Is there a gap in a qutrit chain with the move 11 ↔ 20?

Each site of an infinite chain has the states |0⟩, |1⟩, |2⟩, and H = Σhᵢ, where hᵢ acts on 2 consecutive sites as P₁ + P₂, with orthogonal projectors on
P₁: |11⟩ − 3|20⟩
P₂: the span of |02⟩, |21⟩, |22⟩
Bound Δ, the infimum of the positive spectrum over all finite defects and domain walls between zero-energy states.

All bounds are rounded outwards (lower ones down, upper ones up). The percentage width comes from the printed bounds, as does the percentage after “at least”, which is rounded down.

The moves conserve the count N(1) + 2N(2). Up to period 3, the repeating patterns on which no term acts are 0, 01 and 001.

Upper bounds. H maps a finite defect in such patterns only to other shapes and positions of it, and any positive level among these is at least Δ. A search of thousands of defects for low levels gave these examples:
- …000 22 000… and …000 211 000… form a closed class, which stays in place. On it 10H = [[29,−3], [−3,21]]. Here the lowest level is 2.
- …000 2 000… and …000 11 000… form a closed class, which stays in place. On it 10H = [[19,−3], [−3,1]]. Here the lowest level is (10 − 3√10)/10 ≤ 0.05132.
- …000 12 000…, …000 111 000… and …000 201 000… form a closed class, which stays in place. On it 10H = [[9,−3,0], [−3,2,−3], [0,−3,19]]. Here the lowest level is (10 − √91)/10 ≤ 0.0460608.

On 3 sites, h₁+h₂ splits the strings on which it acts into connected classes:
002 (and 5 more with this spectrum): 1
011 020 (and 1 more with this spectrum): [[1,−3], [−3,19]]/10, characteristic polynomial 10x² − 20x + 1, eigenvalues (10 − 3√10)/10, (10 + 3√10)/10
021 (and 3 more with this spectrum): 2
110 200: [[1,−3], [−3,9]]/10, eigenvalues 0, 1
111 120 201: [[2,−3,−3], [−3,9,0], [−3,0,9]]/10, eigenvalues 0, 9/10, 11/10
211 220: [[11,−3], [−3,19]]/10, eigenvalues 1, 2

Lower bounds. Let εₘ be the least nonzero level of m consecutive terms with open ends. Terms more than 1 apart commute, so their products are ≥ 0, and ‖h‖ ≤ 1. Squaring the block and adding its translates, as Knabe did, then gives Δ ≥ (mεₘ − 1)/(m − 1), which no length below makes positive. More flexibly, a semidefinite program makes Σᵢⱼhᵢhⱼ/(m − |i − j|) − γΣhᵢ/m + Y⊗1 − 1⊗Y ≥ 0 on the block, where Y acts on the excited states of m − 1 terms, within each class of strings that they connect. Over all translates Y cancels and only distant products are missing, so H² ≥ γH and Δ ≥ γ.
m | largest matrix | εₘ ≥ | in the class of | unknowns in Y | γ | seconds
2 | 3 | 0.0513 | 011 | 4 | fails (≈ −0.90) | 0.01
3 | 5 | 0.00576 | 1111 | 23 | fails (≈ −0.16) | 0.03
4 | 8 | 0.00576 | 11110 | 100 | 0.0179 | 0.3
5 | 13 | 0.00576 | 111100 | 377 | 0.0397 | 1
6 | 21 | 0.00576 | 1111000 | 1380 | 0.0460607 | 4

What mattered at m = 6. Each version of that inequality is limited by a worst block state (uncertified), whose products at distance 0, 1, … add up to about the best γ, in units of its energy. With Y = 0 it has 10, 21, 21, 29, 19, <1% of its energy on successive terms (averaged over degenerate states), whereas Y forces equal shares.
version | % of its energy in the leading parts of h | products by distance | γ
Y = 0 | P₁: 51, P₂: 49 | 1.000, −1.145, ≈0, ≈0, ≈0, ≈0 | none
no products beyond distance 1 | P₂: 50, P₁: 50 | 1.000, −1.371 | none
full | P₁: 51, P₂: 49 | 1.0000, −0.9539, ≈0, ≈0, ≈0, ≈0 | 0.0460607

So 0.0460607 ≤ Δ ≤ 0.0460608, a width of under 0.001% of the upper bound. The level ε₆ ≤ 0.00577, with 18.6, 62.8, 18.6, ≈0, ≈0, ≈0% of its energy on successive terms (averaged over its degenerate states), lies at least 87% below Δ: the ends put it inside the bulk gap.